Density-matrix bounds for H₂SiBH as Si–B–H1 bends, (6e, 7o)

The model geometry is planar C2v, with these bond lengths in Å: B–Si 1.83; B–H1 1.19; Si–H2, Si–H3 1.48. Angles: Si–B–H1 180°, H2–Si–B 121°. From there the angle Si–B–H1 is set to θ = 90°, 105°, 120°, 135°, 150°, 165° and 180°, the two arms turning rigidly in the molecular plane, so that the dihedral H2–Si–B–H1 is 0°. At each point H is the Coulomb Hamiltonian of 6 electrons in the 7 natural orbitals of a ¹A′ CASSCF/cc-pVDZ solution, with 8 inner orbitals (7 a′, 1 a″) kept full. This finite model is defined by its integrals in double precision, and its lower bounds say nothing about the continuum.

Orbitals at 165° (Cs labels; main atomic weights):
1 (a′): σ(B–H1); H1 1s 48%, B 2p 28%
2 (a′): σ(B–Si); Si 3p 31%, B 2s 28%, B 2p 27%
3 (a″): π(B–Si); Si 3p 51%, B 2p 48%
4 (a″): π*(B–Si); B 2p 51%, Si 3p 48%
5 (a′): σ*(B–Si, B–H1); B 2s 41%, Si 3s 19%, H1 1s 13%
6 (a′): σ*(B–H, Si–H); B 2p 50%, H1 1s 9%, non-valence 22%
7 (a′): σ*(B–Si, B–H1); B 2p 42%, H1 1s 29%

E(θ) is H's lowest singlet eigenvalue, in millihartree (mEh) from −315.236 hartree. The correlation energy will mean its depth below the restricted Hartree–Fock solution of H that is reached from Φ, the closed-shell determinant of these orbitals with most weight in that state. How do the lower bounds hold up along this path, and do MP2 or coupled cluster fall below them?

Energy bounds are rounded outwards (lower ones down, upper ones up), and MP2, CCSD and CCSD(T) energies towards E. The bounds' gaps, and the percentages that follow, come from the printed numbers.

⟨H⟩ is linear in the one- and two-electron density matrices (the moments), so its minimum under conditions that every state obeys is a lower bound, here certified in interval arithmetic. The minimizing moments are called the optimum. With annihilators a, occupations n = a†a and their total N, ⟨B†B⟩ ≥ 0 for any linear combination B of monomials aa (D), a†a† (Q) or a†a (G). For aaa (T1) or a†aa (T2), the three-electron terms cancel in ⟨B†B + BB†⟩ ≥ 0. The moments are spin-invariant, and obey the sum rules ⟨X(N − 6)⟩ = ⟨XS_z⟩ = 0 for X = 1 or a†a.

Full CI gives the trial state Ψ (¹A′), which is numerically exact, so the gaps below are the lower bounds' own slack.
θ | natural occupations | weight of Φ | correlation energy | E ≤
90° | 1.97 1.94 1.90 0.09 0.06 0.03 0.01 | 0.91 | 77.9 | 20.418
105° | 1.97 1.95 1.91 0.09 0.04 0.03 0.01 | 0.92 | 75.0 | −8.786
120° | 1.97 1.95 1.91 0.09 0.04 0.02 0.01 | 0.92 | 72.6 | −31.899
135° | 1.98 1.96 1.91 0.09 0.03 0.02 0.02 | 0.92 | 70.7 | −49.375
150° | 1.98 1.96 1.91 0.09 0.03 0.02 0.02 | 0.93 | 69.3 | −61.631
165° | 1.98 1.96 1.91 0.09 0.03 0.02 0.02 | 0.93 | 68.5 | −68.903
180° | 1.98 1.96 1.91 0.09 0.03 0.02 0.02 | 0.93 | 68.2 | −71.314

Lower bounds, with each gap as a share of the correlation energy:
θ | DQ | DQG | DQG+T1 | DQG+T1+T2
90° | −196 (278%) | 8.50 (15%) | 15.54 (6.3%) | 19.997 (0.54%)
105° | −204.7 (261%) | −20.35 (15%) | −13.16 (5.8%) | −9.136 (0.47%)
120° | −213.0 (249%) | −43.22 (16%) | −35.81 (5.4%) | −32.199 (0.41%)
135° | −219.5 (241%) | −60.46 (16%) | −52.91 (5.0%) | −49.638 (0.37%)
150° | −224.1 (234%) | −72.49 (16%) | −64.89 (4.7%) | −61.870 (0.34%)
165° | −227.3 (231%) | −79.60 (16%) | −72.00 (4.5%) | −69.129 (0.33%)
180° | −228.3 (230%) | −81.93 (16%) | −74.35 (4.5%) | −71.536 (0.33%)
mean seconds | 0.04 | 0.08 | 0.2 | 1.3

Next is the DQG optimum, uncertified. An eigenvalue is the least value of a condition's mean square over B with coefficients of norm 1 (– if above −10⁻⁵).
θ | DQG gap | largest difference from Ψ's occupations | T1 eigenvalue | T2 eigenvalue | gap closed by T1
90° | 11.918 | 0.036 | −0.012 | −0.016 | 59%
105° | 11.564 | 0.029 | −0.012 | −0.016 | 62%
120° | 11.321 | 0.025 | −0.012 | −0.016 | 65%
135° | 11.085 | 0.023 | −0.012 | −0.016 | 68%
150° | 10.859 | 0.021 | −0.011 | −0.016 | 70%
165° | 10.697 | 0.020 | −0.011 | −0.016 | 71%
180° | 10.616 | 0.020 | −0.011 | −0.016 | 71%

At 90°, where the DQG gap is largest in mEh, Ψ has the leading weights |2220000⟩ 0.910, |2202000⟩ 0.031, |2111100⟩ 0.016 (digits are occupations of that point's natural orbitals, in order). The DQG optimum violates T2, for example on orbitals 1 [σ(B–H1)] and 3 [π(B–Si)]. For B = a†₁↓a₃↑a₁↑ (braces are anticommutators), {B†, B} = n₁↑(1−n₁↓)n₃↑ + (1−n₁↑)n₁↓(1−n₃↑) = n₁↓ − n₁↑n₁↓ + n₁↑n₃↑ − n₁↓n₃↑ has the mean 0.001 in Ψ, but −0.003 in that optimum. Alone, this inequality gives E ≥ 8.68, closing 1.5% of the gap.

That optimum also violates T1, for example on orbitals 3 [π(B–Si)], 4 [π*(B–Si)] and 5 [σ*(B–Si)]. Take B₁ = a₅↓a₅↑a₄↑ and B₂ = a₄↑a₃↓a₃↑.
rounded mean of | Ψ | DQG
{B₁†, B₁} = n₄↑n₅↑n₅↓ + (1−n₄↑)(1−n₅↑)(1−n₅↓) = 1 − n₄↑ − n₅↑ − n₅↓ + n₄↑n₅↑ + n₄↑n₅↓ + n₅↑n₅↓ | 0.9268 | 0.9138
{B₂†, B₂} = n₃↑n₃↓n₄↑ + (1−n₃↑)(1−n₃↓)(1−n₄↑) | 0.0057 | 0.0077
{B₁†, B₂} = [n₄↑ + (1−n₄↑)]a†₅↑a†₅↓a₃↓a₃↑ = a†₅↑a†₅↓a₃↓a₃↑ | −0.0664 | −0.0909
In the last column the cross term's size exceeds the Cauchy–Schwarz limit √(0.9138×0.0077) = 0.0839. For B = B₁ + 9B₂, ⟨B†B + BB†⟩ = 0.9138 + 81×0.0077 − 18×0.0909 = −0.0987, against 0.1933 in Ψ. Alone, this 2×2 block gains next to nothing.

At 165°, Ψ has the leading weights |2220000⟩ 0.927, |2202000⟩ 0.033, |2111100⟩ 0.011. The DQG optimum violates T2, for example on orbitals 2 [σ(B–Si)], 4 [π*(B–Si)] and 5 [σ*(B–Si, B–H1)]. Take B₁ = a†₄↓a₅↑a₄↑ and B₂ = a†₂↓a₅↑a₂↑.
rounded mean of | Ψ | DQG
{B₁†, B₁} = n₄↑(1−n₄↓)n₅↑ + (1−n₄↑)n₄↓(1−n₅↑) = n₄↓ − n₄↑n₄↓ + n₄↑n₅↑ − n₄↓n₅↑ | 0.0033 | 0.0007
{B₂†, B₂} = n₂↑(1−n₂↓)n₅↑ + (1−n₂↑)n₂↓(1−n₅↑) | 0.0041 | 0.0000
{B₁†, B₂} = [n₅↑ + (1−n₅↑)]a†₂↓a†₄↑a₄↓a₂↑ = a†₂↓a†₄↑a₄↓a₂↑ | 0.0021 | 0.0034
In the last column B₂ has a mean square of about zero, which by Cauchy–Schwarz leaves no room for such a cross term. For B = B₁ − B₂, ⟨B†B + BB†⟩ = 0.0007 + 0.0000 − 2×0.0034 = −0.0061, against 0.0032 in Ψ. Alone, this 2×2 block gives E ≥ −79.42, closing 1.7% of the gap.

That optimum also violates T1, for example on orbitals 1 [σ(B–H1)], 3 [π(B–Si)] and 4 [π*(B–Si)]. For B = a₄↑a₃↑a₁↑, {B†, B} = n₁↑n₃↑n₄↑ + (1−n₁↑)(1−n₃↑)(1−n₄↑) = 1 − n₁↑ − n₃↑ − n₄↑ + n₁↑n₃↑ + n₁↑n₄↑ + n₃↑n₄↑ has the mean 0.002 in Ψ, but −0.002 in that optimum. Alone, this inequality gives E ≥ −79.50, closing 0.9% of the gap.

At 180°, Ψ has the leading weights |2220000⟩ 0.927, |2202000⟩ 0.033, |2111100⟩ 0.011. The DQG optimum violates T2, for example on orbitals 2 [σ(B–Si)], 4 [π*(B–Si)] and 5 [σ*(B–Si, B–H1)]. Take B₁ = a†₄↓a₅↑a₄↑ and B₂ = a†₂↓a₅↑a₂↑.
rounded mean of | Ψ | DQG
{B₁†, B₁} = n₄↑(1−n₄↓)n₅↑ + (1−n₄↑)n₄↓(1−n₅↑) = n₄↓ − n₄↑n₄↓ + n₄↑n₅↑ − n₄↓n₅↑ | 0.0031 | 0.0003
{B₂†, B₂} = n₂↑(1−n₂↓)n₅↑ + (1−n₂↑)n₂↓(1−n₅↑) | 0.0039 | −0.0001
{B₁†, B₂} = [n₅↑ + (1−n₅↑)]a†₂↓a†₄↑a₄↓a₂↑ = a†₂↓a†₄↑a₄↓a₂↑ | 0.0021 | 0.0033
The last column's −0.0001 for B₂ is already impossible, and the cross term makes it worse. For B = B₁ − B₂, ⟨B†B + BB†⟩ = 0.0003 − 0.0001 − 2×0.0033 = −0.0064, against 0.0028 in Ψ. Alone, this 2×2 block, the better of two tried, gives E ≥ −81.73, closing 1.9% of the gap.

MP2, CCSD (iterated from the CISD amplitudes) and CCSD(T) are floating-point values for the same H, on the restricted Hartree–Fock solution that Φ relaxes to.
θ | HOMO–LUMO gap (hartree) | MP2 | CCSD | CCSD(T)
90° | 0.38 | 44.3 | 21.13 | 20.77
105° | 0.41 | 14.6 | −8.20 | −8.50
120° | 0.43 | −9.2 | −31.39 | −31.65
135° | 0.45 | −27.2 | −48.91 | −49.14
150° | 0.45 | −40.0 | −61.19 | −61.40
165° | 0.45 | −47.6 | −68.47 | −68.68
180° | 0.45 | −50.1 | −70.88 | −71.09
All the values shown lie above the upper bounds, and so above E.

One point's lower bound and another's upper bound enclose E(90°) − E(180°), which the trial energies put at 91.732.
conditions | at least | at most | width over that
DQG | 8.50 − (−71.314) = 79.814 | 20.418 − (−81.93) = 102.348 | 25%
DQG+T1 | 15.54 − (−71.314) = 86.854 | 20.418 − (−74.35) = 94.768 | 8.6%
DQG+T1+T2 | 19.997 − (−71.314) = 91.311 | 20.418 − (−71.536) = 91.954 | 0.70%
DQG+T1+T2 proves that 180° is the lowest of these points in this orbital space, whereas DQG+T1 cannot rule out 165°.